Five particles with a power-law potential in two dimensions: the lowest level of each permutation symmetry

Five particles of equal mass move in the two-dimensional continuum at zero total momentum, with H = Σpᵢ²/2m + Σv(rᵢⱼ) over 10 pairs and v(r) = √r. Units are ħ = m = 1. Functions of their positions are sorted by Young diagrams, from the symmetric [5] to the antisymmetric [1,1,1,1,1]. Bound the bottom E of the spectrum for each diagram. Which orderings follow?

Bounds and ranges are rounded outwards (lower ends down, upper ends up). Gaps come from the printed numbers.

Pairs. At zero total momentum H is the sum over pairs of ap² + v with a = 2/5 (Hall–Post), so an even pair is above that operator's lowest even level, and an odd pair above its lowest odd one. These are at least 1.261 and 1.736. On average, even pairs outnumber odd ones by the diagram's content, Σ(column − row).
Stars. H is also half the sum, over each choice of a central particle, of the others moving independently around it in ap² + v with a = 1/4 (Lévy-Leblond). They must fill its levels as if each column of the diagram were one kind of fermion. Let Fₙ be the sum of the lowest n states; labels such as 1p count the levels within a partial wave. A column of length n then contributes [(5 − n)Fₙ + nFₙ₋₁]/2. The lowest states are at or above 1.148 (1s), 1.581 (1p ×2) and 1.805 (2s).
diagram | content | even, odd pairs | pairs: E ≥
[5] | 10 | 10, 0 | 12.61
[4,1] | 5 | 7.5, 2.5 | 13.79
[3,2] | 2 | 6, 4 | 14.51
[3,1,1] | 0 | 5, 5 | 14.98
[2,2,1] | −2 | 4, 6 | 15.46
[2,1,1,1] | −5 | 2.5, 7.5 | 16.17
[1,1,1,1,1] | −10 | 0, 10 | 17.36
Stars beat pairs for none of these; for [1,1,1,1,1] they give 2.5 F₄ ≥ 15.28.

Upper bounds come from one determinant for each column, a product that has exactly that symmetry because the columns fill nested sets of oscillator orbitals, the lowest being exp(−r²/2s), filled in the order x, y, xx, xy, …. With Q quanta, their internal kinetic energy is (Q + 4)/2s, and their potential energy is a sum of Talmi integrals Iₖ, the means of v in the densities r²ᵏ exp(−r²/2s). As v is concave in r², any tangent α + λr² lies above it, and that solvable problem bounds E from the same side (envelope theory). The gap to the best lower bound is relative to the trial state's kinetic energy.
diagram | Q | ⟨V⟩ | s | E ≤ | envelope: E ≤ | gap
[5] | 0 | 10I₀ | 0.788 | 12.70 | 13.74 | 3.5%
[4,1] | 1 | (15/2)I₀ + (5/2)I₁ | 0.897 | 13.94 | 15.02 | 5.4%
[3,2] | 2 | (23/4)I₀ + (7/2)I₁ + (3/4)I₂ | 0.997 | 15.06 | 16.15 | 18%
[3,1,1] | 2 | 5I₀ + 5I₁ | 0.992 | 15.13 | 16.15 | 5.0%
[2,2,1] | 3 | (7/2)I₀ + (11/2)I₁ + I₂ | 1.08 | 16.19 | 17.18 | 23%
[2,1,1,1] | 4 | (19/8)I₀ + (15/2)I₁ − (17/8)I₂ + (9/4)I₃ | 1.17 | 17.09 | 18.12 | 27%
[1,1,1,1,1] | 6 | (79/8)I₁ − (19/4)I₂ + (39/8)I₃ | 1.32 | 18.92 | 19.82 | 41%

What follows. The bounds order 19 of the 21 pairs of diagrams, through chains of these steps: [5] is below [4,1]; [4,1] is below [3,2] and [3,1,1]; [3,2] and [3,1,1] are below [2,2,1] and [2,1,1,1]; [2,2,1] and [2,1,1,1] are below [1,1,1,1,1]. The step from [5] to [4,1] costs between 1.09 and 1.33.